Casimir bounds for spins 1/2 and 5/2 on a 16-site fragment of the honeycomb lattice

Sites 1, 2, 3, 4, 6, 7, 8, 9, 11, 13, 14, 15, 16 have spin s = 1/2; sites 5, 10, 12 have spin s = 5/2. H = Σ J Sᵢ·Sⱼ over 18 bonds:
J = 2 on 2–5, 4–5, 6–10, 10–13, 11–12, 12–14
J = 1 on 1–3, 2–3, 3–6, 4–8, 7–8, 8–11, 13–15, 14–15, 15–16
J = −1 on 5–9, 9–10, 9–12
Bound E₀, the lowest of its 1,769,472 energies, by splitting H into solvable pieces.

Bounds are rounded outwards (lower ones down, upper ones up). Gaps, the slack and its shares come from the printed numbers.

If H is a sum of pieces, E₀ is at least the sum of their lowest eigenvalues. S(A) sums the spins on the sites A, so S(A)² = Σ s(s+1) + 2Σ Sᵢ·Sⱼ. Two such spins of sizes a and b, coupled to c (written a ⊗ b → c), have S(A)·S(B) = [c(c+1) − a(a+1) − b(b+1)]/2. Images are under the 6 symmetries generated by (1 7)(2 4)(3 8)(6 11)(10 12)(13 14) and (2 6)(4 13)(5 10)(7 16)(8 15)(11 14).

Minimizing each bond, E₀ ≥ −9×(1/2)×(1/2 + 1) − 6×2×(1/2)×(5/2 + 1) − 3×(1/2)×(5/2) = −31.5. That would need S₃·S(1,2,6) = −3×0.75 = −2.25, below its minimum −1.25.

A star is a site with some of its neighbours. A linear program shares the couplings among stars:
  S₃·S(1,2,6) ≥ −(1/2)×(3/2 + 1) = −1.25; likewise S₈·S(4,7,11) and S₁₅·S(13,14,16)
  2 S₅·S(2,4) ≥ −2×1×(5/2 + 1) = −7; likewise S₁₀·S(6,13) and S₁₂·S(11,14)
  −S₅·S₉ ≥ −(5/2)×(1/2) = −1.25; likewise S₉·S₁₀ and S₉·S₁₂
So E₀ ≥ −3×1.25 − 3×7 − 3×1.25 = −28.5.

Any state's mean energy bounds E₀ from above. A collinear state with 3, 5, 8, 9, 10, 12, 15 down satisfies every bond and gives −6×2.5 − 3×1.25 − 9×0.25 = −21. In a coupled state Sᵢ acts as gᵢS(A) (projection theorem), with g = 1 at first. Joining A to B adds the energy K times the product S(A)·S(B), where K = Σ J gᵢgⱼ over the bonds between them:
  Align S(2,4) to 1: g = 1/2.
  Align S(6,13) to 1: g = 1/2.
  Align S(11,14) to 1: g = 1/2.
  S₁ with S₃, 1/2 ⊗ 1/2 → 0: product (0 − 0.75 − 0.75)/2 = −0.75, K = 1, energy −0.75.
  S₁₅ with S₁₆, 1/2 ⊗ 1/2 → 0: product (0 − 0.75 − 0.75)/2 = −0.75, K = 1, energy −0.75.
  S₇ with S₈, 1/2 ⊗ 1/2 → 0: product (0 − 0.75 − 0.75)/2 = −0.75, K = 1, energy −0.75.
  S(6,13) with S₁₀, 1 ⊗ 5/2 → 3/2: product (3.75 − 2 − 8.75)/2 = −3.5, K = 2×2×(1/2) = 2, energy −7; g scales by (2 − 3.5)/3.75 = −2/5 and 7/5.
  S(2,4) with S₅, 1 ⊗ 5/2 → 3/2: product (3.75 − 2 − 8.75)/2 = −3.5, K = 2×2×(1/2) = 2, energy −7; g scales by (2 − 3.5)/3.75 = −2/5 and 7/5.
  S(11,14) with S₁₂, 1 ⊗ 5/2 → 3/2: product (3.75 − 2 − 8.75)/2 = −3.5, K = 2×2×(1/2) = 2, energy −7; g scales by (2 − 3.5)/3.75 = −2/5 and 7/5.
  S(2,4,5) with S(11,12,14), 3/2 ⊗ 3/2 → 3: product (12 − 3.75 − 3.75)/2 = 2.25, K = 0, energy 0; g scales by 1/2 and 1/2.
  S(2,4,5,11,12,14) with S(6,10,13), 3 ⊗ 3/2 → 9/2: product (24.75 − 12 − 3.75)/2 = 4.5, K = 0, energy 0; g scales by (12 + 4.5)/24.75 = 2/3 and 1/3.
  S(2,4,5,6,10…14) with S₉, 9/2 ⊗ 1/2 → 5: product (30 − 24.75 − 0.75)/2 = 2.25, K = −3×1×(7/15) = −1.4, energy −3.15.
So E₀ ≤ −3×0.75 − 3×7 − 3.15 = −26.4, with S = 5 carried by S(2,4,5,6,9…14).

method | certified E₀ | relative gap to −27.080
18 bonds | ≥ −31.500 | 16%
+ 34 stars | ≥ −28.500 | 5.2%
+ mixtures of S(A)², S(B)², S(A)·S(B) on pairs, ≤ 6 connected sites, stars or bicliques (0.1 s) | ≥ −28.500 | 5.2%
SDP, ⟨O†O⟩ ≥ 0 for O linear in the spins (26 moments, <0.1 s) | ≥ −45.177 | 67%
SDP, O quadratic (1036 moments, 2 s) | ≥ −27.110 | 0.11%
collinear | ≤ −21.000 | 22%
coupled | ≤ −26.400 | 2.5%
matrix-product state (80 multiplets kept, S = 5, 2 s) | ≤ −27.080 | 0

Uncertified ⟨Sᵢ·Sⱼ⟩, averaged over images, in the matrix-product state (coupled state in brackets): −0.65 (−0.75) on 1–3, −0.17 (0.00) on 2–3, −1.73 (−1.75) on 2–5, 1.14 (1.05) on 5–9. The last split's slack, −27.08 + 28.5 = 1.42, divides among its pieces by how far their means in that state (from unrounded correlations) exceed their minima:
piece | mean | minimum | share with images
S₃·S(1,2,6) | −0.979 | −1.25 | 57%
−S₅·S₉ | −1.142 | −1.25 | 23%
2 S₅·S(2,4) | −6.906 | −7 | 20%